How much charge puts NaHe¹²⁺'s 1sσ level at −800/9?

An electron in ℝ³ has H = −½Δ − λ(11/r_A + 2/r_B) in atomic units, with A and B fixed 0.15 apart. 1sσ is the lowest level with axial angular momentum 0. We enclose the coupling λ at which its energy is −800/9.

Bounds are rounded outwards (lower ones down, upper ones up), and the denominator ⟨P·WP⟩ is rounded down. Gaps come from the printed bounds.

Put ξ = (r_A+r_B)/0.15, η = (r_B−r_A)/0.15 and ψ = e^(−ξ)P(ξ,η). Times 2r_Ar_B, the equation becomes LP = λWP, with W = 1.95ξ + 1.35η ≥ 0.6 and
LP = −(ξ²−1)(P_ξξ − 2P_ξ) − 2ξ(P_ξ − P) − (1−η²)(P_ηη − P) + 2ηP_η.
L is symmetric for the weight e^(−2ξ), under which ξ and η are independent, with ⟨ξ⟩ = 3/2, ⟨ξ²⟩ = 5/2, ⟨η²⟩ = 1/3, ⟨η⁴⟩ = 1/5, ⟨η⁶⟩ = 1/7, ⟨η⁸⟩ = 1/9 and ⟨η¹⁰⟩ = 1/11.

λ is the lowest eigenvalue of this problem, and Temple's bound needs a floor ρ under the second. The values of 1/λ are the eigenvalues of the attraction relative to −½Δ + 800/9. For one charge Z they are (3/40)Z times 1 (once), 1/2, 1/3, …, from hydrogen's levels at m = 0. By Weyl's inequality, the sum's second is at most A's second plus B's first. So 1/λ₂ ≤ (33/40)(1/2) + (3/20)(1), and ρ = 16/9 will do. Adding the two top ones already gives λ ≥ 40/39.

L acts as
L(1) = 1 + 2ξ − η²,
L(η) = 3η + 2ξη − η³,
L(η²) = −2 + 7η² + 2ξη² − η⁴,
L(η³) = −6η + 13η³ + 2ξη³ − η⁵,
so P = 10 + 8η + 4η² + η³ has LP = 2 + 20ξ + 18η + 16ξη + 18η² + 8ξη² + 5η³ + 2ξη³ − 4η⁴ − η⁵ and WP = 19.5ξ + 13.5η + 15.6ξη + 10.8η² + 7.8ξη² + 5.4η³ + 1.95ξη³ + 1.35η⁴.
Then ⟨P·LP⟩/⟨P·WP⟩ ≈ 609.4698/548.2607, the mean, is between 1.11164 and 1.11165, so λ ≤ 1.11165. The residual f = LP − 1.11WP is
2 − 1.645ξ + 3.015η − 1.316ξη + 6.012η² − 0.658ξη² − 0.994η³ − 0.1645ξη³ − 5.4985η⁴ − η⁵.
Averaged over η, f² is about 10.183 − 12.842ξ + 4.1820ξ², and its exact coefficients give ⟨f²⟩ ≤ 1.38. The variance is at most ⟨f²/W⟩/⟨P·WP⟩, and W ≥ 0.6 puts that under 1.38/(0.6×548.2607) ≤ 0.00420. Temple's bound, mean − variance/(ρ − mean), is λ ≥ 1.11164 − 0.00420/(16/9 − 1.11165) ≥ 1.1053.

Goerisch's device recovers what W ≥ 0.6 wastes: for any polynomial w, ⟨f²/W⟩ ≤ 2⟨fw⟩ − ⟨Ww²⟩ + ⟨(f−Ww)²⟩/0.6. From 2.30 at w = 0, the best w of degrees (0,1) in ξ and η gives 2.19 (λ ≥ 1.10564), (1,2) gives 0.983 (λ ≥ 1.10894), (1,4) gives 0.579 (λ ≥ 1.11005), (2,6) gives 0.418 (λ ≥ 1.11049) and (4,8) gives 0.380 (λ ≥ 1.11059).

At w = 0, dropping any term but the 10 from 10 + 8η + 4η² + η³ leaves [0.09, 1.24] without 8η, [0.81, 1.14] without 4η² and [1.081, 1.113] without η³.

Lehmann's method maximizes Temple's bound over all P of given degrees in ξ and η, still with ρ = 16/9. The small w has the same degrees as P, and the large w, which the gap refers to, one more in ξ and two more in η. Each row raises whichever degree turns out to help more.
degrees | λ ≥ (small w) | λ ≥ (large w) | λ ≤ | gap/λ | time
(0,0) | 0.190 | 0.938 | 1.254 | 28% | 3 ms
(0,1) | 0.967 | 1.078 | 1.128 | 4.5% | 4 ms
(0,2) | 1.0938 | 1.1065 | 1.1124 | 0.53% | 7 ms
(0,3) | 1.1064 | 1.1102 | 1.1117 | 0.13% | 10 ms
(1,3) | 1.11038 | 1.11097 | 1.11128 | 0.028% | 20 ms
(1,4) | 1.11086 | 1.11114 | 1.11126 | 0.011% | 40 ms
(2,4) | 1.111180 | 1.111223 | 1.111244 | 0.0019% | 90 ms
(3,4) | 1.1112225 | 1.1112358 | 1.1112430 | 0.00065% | 0.2 s
(3,5) | 1.1112335 | 1.1112395 | 1.1112428 | 0.00030% | 0.2 s

By scaling, charges 11 and 2 at the distance 0.15λ have the energy (−800/9)/λ². By the virial theorem, distance times energy falls as they part, so NaHe¹²⁺ at 0.15 has 1sσ above (−800/9)/1.111239 ≥ −80.00.